Zero-point energy of ⁸⁹Y¹H from local energies

The ¹Σ⁺ state of ⁸⁹Y¹H, not rotating, is modelled in cm⁻¹ on the whole line by

H = −20.47 d²/dx² + V, V = 27930y² + 600y³ + 1400y⁴, y = 1 − e⁻ˣ < 1.

Here x = 1.1(r − 1.933) for a bond length r in Å, and the reduced mass 0.99653 u gives the kinetic coefficient K = 20.47. V was fitted to CCSD(T)/def2-TZVPP energies from 1.48 to 2.81 Å (rms error 10 cm⁻¹ about its unrounded minimum) and made to keep a single well outside that range; the rounded numbers define H.

Enclose the lowest eigenvalue E₀, and test the spectroscopic formulas for ⁸⁹Y¹H against it. All claims are about this model, not about experiment.

Bounds, including any figure marked "at least", are rounded outwards (lower ones down, upper ones up). Slacks and percentages come from the printed numbers.

Expanding, V = 27930(x² − 0.9785x³ + 0.6012x⁴ + …). Perturbation theory then gives levels Y₀₀ + ωₑ(v + ½) − ωₑxₑ(v + ½)², with ωₑ = 2√(20.47·27930) = 1512.25276, ωₑxₑ = 18.28900 and Dunham's constant Y₀₀ = 0.32774.

A Morse curve D(y − η)² has levels (2v + 1)√(KD)(1 − η) − K(v + ½)². With D = 27910 and η = −0.00017, V minus that curve is about −0.0008066 − 9.489y + 20y² + 600y³ + 1400y⁴, which is at least −0.36 (lowest at y = −0.272). So

E₀ ≥ √(20.47·27910)·1.00017 − 20.47/4 − 0.36 ≥ 750.5.

For A = d/dx + W(y), H = K A†A + U with U = V − KW² + K(1 − y)dW/dy, so E₀ ≥ min U. A linear W repeats the Morse comparison. A term wy² in W would cancel the 600y³ at w ≈ 0.397, and keeps U bounded below for |w| < √(1400/20.47) = 8.27. Take

W = −0.4893 + 36.96y + 0.394y²,
U ≈ 751.67 − 0.06026y − 41.11y² + 3.822y³ + 1397y⁴.

U has minima 751.368 at y = −0.122 and 751.367 at y = 0.121, so E₀ ≥ 751.36. That removes 63% of the Morse bound's slack. It is still 0.51 under the best upper bound below, 751.873997. In an uncertified grid solution the discarded K⟨A†A⟩ accounts for 0.00093 cm⁻¹, and the rest is the mean of U above the bound.

From above, take φ = exp(−36.51x − 37e⁻ˣ). Integrating by parts, 74⟨yⁿ⁺¹⟩ = (0.98 − n)⟨yⁿ⟩ + n⟨yⁿ⁻¹⟩, so ⟨y⟩ = 0.01324, ⟨y²⟩ = 0.013509934, ⟨y³⟩ = 0.00017171 and ⟨y⁴⟩ = 0.00054301. The kinetic energy is 20.47·36.51/2, and

E₀ ≤ ⟨H⟩ ≈ 373.67985 + 377.33246 + 0.10302 + 0.76022, at most 751.8756.

The local energy Hφ/φ ≈ 752.48 − 15.15y − 93.43y² + 600y³ + 1400y⁴ has variance σ² = 5.2528. Also V ≥ 28000(y + 0.0005)² − 4, which puts E₁ above 2222. Temple's inequality, E₀ ≥ ⟨H⟩ − σ²/(E₁ − ⟨H⟩), then lowers ⟨H⟩ by 5.2528/(2222 − 751.8756) ≈ 0.00357, to E₀ ≥ 751.8719.

Now multiply φ by a polynomial F(y). Any positive ψ gives Barta's bound E₀ ≥ min Hψ/ψ, which is the factorization with W = −ψ′/ψ; a linear program chooses F for it. Temple's bound uses the F of lowest energy (Ritz's). Each slack is the distance below 751.873997, relative to the anharmonic shift |E₀ − ωₑ/2| = 4.25.

degree ≤ | Barta | slack | Temple | slack | Ritz (upper) | time
0 | 740.9 | 258% | 751.8719 | 0.049% | 751.8756 | 200 ms
2 | 750.7 | 28% | 751.8719 | 0.049% | 751.8752 | 400 ms
4 | 751.19 | 16% | 751.873902 | 0.0022% | 751.874020 | 500 ms
6 | 751.847 | 0.64% | 751.873996 | 2.4×10⁻⁵% | 751.873997 | 700 ms
8 | 751.87325 | 0.018% | 751.873996 | 2.4×10⁻⁵% | 751.873997 | 1.1 s

Barta's certificate for degree ≤ 6 is F = 1 − 2.3×10⁻⁵ y + 0.01529y² − 0.1142y³ − 0.319y⁴ − 0.23y⁵. Its local energy dips to 751.8480 at y = −0.236, 751.8481 at y = −0.019 and 751.8480 at y = 0.173, while φ has an rms width of 0.12 in y. Sturm's theorem shows that neither F nor (H − 751.847)(Fφ)/φ has a root with y ≤ 1.

Barta's bound passes Temple's for φ alone at degree 8. For ⁸⁹Y¹H the best enclosure is 751.873996 ≤ E₀ ≤ 751.873997 cm⁻¹. Hence ωₑ/2 = 756.13 is too high by at least 4.2, ωₑ/2 − ωₑxₑ/4 = 751.554 is too low by at least 0.31 and ωₑ/2 − ωₑxₑ/4 + Y₀₀ = 751.88187 is too high by at least 0.0078.

Gaps and ratios use the printed bounds unless stated. Intermediate decimals and uncertified values are each rounded from full precision. The final lower bound is the table's at degree 6, and the worked certificates are lower rungs.